The vertical singlet–triplet gap of cyclobutenedione, by partitioning

Cyclobutenedione, C₄H₂O₂, is the planar ring C(O)–C(O)–CH–CH, numbered 1 to 4 in that order, with O5 on C1 and O6 on C2. The ring atoms lie on a circle in the yz plane, with z pointing from its centre to the middle of C1–C2 and numbers increasing from +z towards +y, and outside bonds are radial. Its bonds, and their symmetric copies, are C1–C2 = 1.58, C2–C3 = 1.51, C3–C4 = 1.36, C1–O5 = 1.19 and C–H = 1.09 Å. Ĥ is the Coulomb Hamiltonian of 6 π electrons (36 more are frozen) in 6 orbitals: π₁² π₂² π₃² of Hartree–Fock (RHF) in cc-pVDZ, and the 3 virtual π combinations closest to the STO-3G space. Its rounded integrals define a finite-basis problem, not the continuum one. Energies are in mEh, with totals counted from E(RHF) = −302.320 Eh. The Fock levels are π₁ −612 (23% each on C1 and C2), π₂ −539 (34% each on O5 and O6), π₃ −425 (37% each on C3 and C4), π₄ 151 (33% each on C3 and C4), π₅ 177 (27% each on C1 and C2) and π₆ 392 (25% each on C1 and C2). Percentages are uncertified weights of orbitals on atoms and, below, of vectors in excitations i → a of the RHF determinant (only the largest are listed). The active orbitals are then relaxed to minimize the mean energy of the two states below (CASSCF), and keep their names.

Bound G = E(triplet) − E(singlet) between the lowest states of each spin in these orbitals (labels in C₂v), from growing sets of perturbatively selected configurations. Bounds are rounded outwards. Widths are taken from the printed bounds; other table entries, intermediate steps and diagnostics use unrounded values.

As an exception, the bounds on G come from the printed bounds on the two energies. The Ritz bound U is rounded up.

Each set starts from the heaviest configuration in its spin's lowest state, as found by an untimed diagonalization. The kept configurations give a Ritz bound U, with residual r. Replacing Ĥ's block among the others by anything smaller gives a lower bound, as a small Schur complement. Two choices are a flat floor q, and a scaled diagonal U + κ(D − U), with D each configuration's mean energy. The best q and κ are found from that whole block, and proved by Cholesky factorizations. For small r, the scaled bound is usually about U − e₂/κ, where e₂ = Σr²/(D − U) is the second-order correction.

The singlet (92 ¹A₁ states) starts from RHF's occupations. Its largest second-order terms are 12.3 (π₃² → π₄²), 10.2 (π₁ π₂ → π₅ π₆) and 7.16 (π₂² → π₅²). With a residual norm of 271.81 and q = 237, the flat bound is 120.85 − √(116.15² + 271.81²) ≈ −174.8.
kept | ms | U | ‖r‖ | q | flat bound | e₂ | κ | scaled bound | state that limits κ
1 | 6 | 4.7 | 272 | 237 | −174.8 | 73.9 | 0.32 | −148.4 | 27% π₂ π₃ → π₄ π₅
3 | 6 | −14.1 | 259 | 252 | −179.4 | 59.6 | 0.35 | −146.5 | 26% π₂ π₃ → π₄ π₅
7 | 7 | −36.1 | 216 | 333 | −145.9 | 39.6 | 0.45 | −117.2 | 11% π₂² → π₄²
14 | 7 | −58.7 | 168 | 352 | −129.6 | 22.3 | 0.49 | −106.5 | 14% π₂² π₃ → π₄² π₅
25 | 7 | −76.0 | 105 | 561 | −96.0 | 7.20 | 0.52 | −91.6 | 13% π₁ π₂ π₃ → π₄ π₅²
41 | 9 | −83.0 | 54.3 | 771 | −86.9 | 1.56 | 0.57 | −86.1 | 14% π₁ π₂ π₃ → π₄ π₅²
With 25 kept, the scaled bound is 6.7 under the uncertified −84.884, and the flat one 11. Plain U − e₂ is no bound: with 1 kept it gives −69.2, above that −84.884.

The triplet (99 ³B₂ states) starts from π₃ → π₄. Its largest second-order terms are 23.9 (π₃ → π₆), 11.8 (π₂ → π₅) and 10.9 (π₁ π₂ π₃ → π₄ π₅ π₆). With a residual norm of 274.11 and q = 191, the flat bound is 184.04 − √(6.96² + 274.11²) ≈ −90.2.
kept | ms | U | ‖r‖ | q | flat bound | e₂ | κ | scaled bound | state that limits κ
1 | 14 | 177.1 | 274 | 191 | −90.2 | 114 | 0.04 | −80.7 | 52% π₂ → π₅
3 | 12 | 150.2 | 263 | 287 | −54.7 | 79.2 | 0.26 | −18.5 | 22% π₁ → π₄
8 | 14 | 128.2 | 243 | 419 | −11.8 | 52.8 | 0.40 | 20.6 | 11% π₂ π₃ → π₄²
17 | 11 | 116.4 | 234 | 423 | −35.9 | 49.9 | 0.43 | 6.6 | 12% π₂² → π₄ π₅
27 | 12 | 86.8 | 156 | 472 | 19.6 | 20.5 | 0.48 | 41.2 | 16% π₁ π₂ → π₅²
45 | 15 | 70.5 | 97.1 | 635 | 51.6 | 6.17 | 0.61 | 59.4 | 22% π₁ π₂ → π₅²
With 27 kept, the scaled bound is 22 under the uncertified 63.280, and the flat one 44. Plain U − e₂ is no bound: with 3 kept it gives 71.0, above that 63.280. Ignoring the signs outside the kept 27, as Gershgorin's discs do, would cut κ from 0.48 to −0.03.

Factorizations show that no other symmetry of either spin in this space falls below its bound. Row by row, with the better lower bound, G lies in [−85.4, 325.5], [−4.4, 296.7], [56.7, 245.4], [65.3, 222.9], [117.2, 178.4] and [142.4, 156.6]. The last is [3.87, 4.27] eV, with a width of 9.6% of the uncertified |G| = 148.2 mEh. In this space the singlet is lower, as row 3 is the first to show.